Building the Kantorovich potential of four electrons on 9 sites of a simple cubic lattice

A finite lattice model has four electrons, at most one per site. The sites are A (1,0,0), B (0,1,0), C (1,1,0), D (2,1,0), E (1,0,1), F (0,1,1), G (1,1,1), H (2,1,1), J (1,0,2). The softened Coulomb pair energy 200/√(r² + 1) is rounded to w = 141, 115, 100, 89, 82, 76 at squared distances r² = 1, 2, 3, 4, 5, 6. The mean occupations are ρ = A 0.25, B 0.2, C 0.35, D 0.45, E 0.35, F 0.25, G 0.95, H 0.95, J 0.25. A plan is a mixture of configurations (lists of occupied sites) with these means, and V is the least mean repulsion of any plan. No quantum state with these occupations has less.

The pair energies are
    B   C   D   E   F   G   H   J
A 115 141 115 141 100 115 100  89
B     141  89 100 141 115  82  76
C         141 115 115 141 115  82
D             100  82 115 141  76
E                 115 141 115 141
F                     141  89 100
G                         141 115
H                             100

Given any potential u on the sites, call a configuration's repulsion minus its sum of u its net energy. If c is the lowest of the 126 net energies, averaging gives V ≥ c + Σ u_i ρ_i. Start from the Hartree potential Σ_{j≠i} w_ij ρ_j, rounded: u = A 425, B 395, C 460, D 414, E 448, F 414, G 400, H 367, J 379. The lowest is CDFJ, with c = 596 − 460 − 414 − 414 − 379 = −1071, so V ≥ −1071 + 1616.25 = 545.25.

If every lowest configuration has at most k electrons in a set S, but ρ(S) > k, raising u on S by δ gains δ(ρ(S) − k), until a fuller configuration ties. Each step scans many sets for an S with a large gain. It lists the configurations that are lowest, then one that ties with them soonest and its present net energy. A site written twice counts double, and is raised by 2δ.
1. S = DGH has ρ = 2.35 but gets 1 from CDFJ. BDGJ has 2 there, at 586 − 395 − 414 − 400 − 379 = −1002, so δ = 69. Now u = (425, 395, 460, 483, 448, 414, 469, 436, 379), c = −1140, V ≥ 638.4.
2. S = GH has ρ = 1.9 but gets at most 1 from BDGJ, CDFJ. BDGH has 2 there, at 683 − 395 − 483 − 469 − 436 = −1100, so δ = 40. Now u = (425, 395, 460, 483, 448, 414, 509, 476, 379), c = −1180, V ≥ 674.4.
3. S = ABCEFGHJ has ρ = 3.55 but gets 3 from BDGH, BDGJ. AFGH has 4 there, at 686 − 425 − 414 − 509 − 476 = −1138, so δ = 42. Now u = (467, 437, 502, 483, 490, 456, 551, 518, 421), c = −1306, V ≥ 697.5.
4. S = ACDEGHJ has ρ = 3.55 but gets 3 from AFGH, BDGH, BDGJ. CGHJ has 4 there, at 694 − 502 − 551 − 518 − 421 = −1298, so δ = 8. Now u = (475, 437, 510, 491, 498, 456, 559, 526, 429), c = −1330, V ≥ 701.9.
5. S = ACDEGH has ρ = 3.3 but gets at most 3 from AFGH, BDGH, BDGJ, CGHJ. CEGH has 4 there, at 768 − 510 − 498 − 559 − 526 = −1325, so δ = 5. Now u = (480, 437, 515, 496, 503, 456, 564, 531, 429), c = −1345, V ≥ 703.4.
6. S = ADEHJ has ρ = 2.25 but gets 2 from AFGH, BDGH, CEGH, CGHJ. ADGH has 3 there, at 727 − 480 − 496 − 564 − 531 = −1344, so δ = 1. Now u = (481, 437, 515, 497, 504, 456, 564, 532, 430), c = −1347, V ≥ 703.65.
7. S = DEFGGHJ has ρ = 4.15 but gets 4 from ADGH, ADGJ, AFGH, AGHJ, BDGH, CEGH, CGHJ, DEFH. DEGH has 5 there, at 753 − 497 − 504 − 564 − 532 = −1344, so δ = 3. Now u = (481, 437, 515, 500, 507, 459, 570, 535, 433), c = −1359, V ≥ 704.1.

The lowest configurations can now be mixed into ρ, and such a plan attains the bound:
probability | configuration | repulsion | sum of u
0.2 | AFGH | 100 + 115 + 100 + 141 + 89 + 141 = 686 | 2045
0.2 | BDGH | 89 + 115 + 82 + 115 + 141 + 141 = 683 | 2042
0.2 | CGHJ | 141 + 115 + 82 + 141 + 115 + 100 = 694 | 2053
0.15 | CEGH | 115 + 141 + 115 + 141 + 115 + 141 = 768 | 2127
0.15 | DEGH | 100 + 115 + 141 + 141 + 115 + 141 = 753 | 2112
0.05 | ADGJ | 115 + 115 + 89 + 115 + 76 + 115 = 625 | 1984
0.05 | DEFH | 100 + 82 + 141 + 115 + 115 + 89 = 642 | 2001
Hence V = 0.2·686 + 0.2·683 + 0.2·694 + 0.15·768 + 0.15·753 + 0.05·625 + 0.05·642 = 704.1, which is 103.63 below the mean field, Σ_{i<j} w_ij ρ_i ρ_j ≈ 807.73. Relative to that 103.63, the gap was 153% initially, 29% after step 2, 2.1% after step 4 and 0.43% after step 6.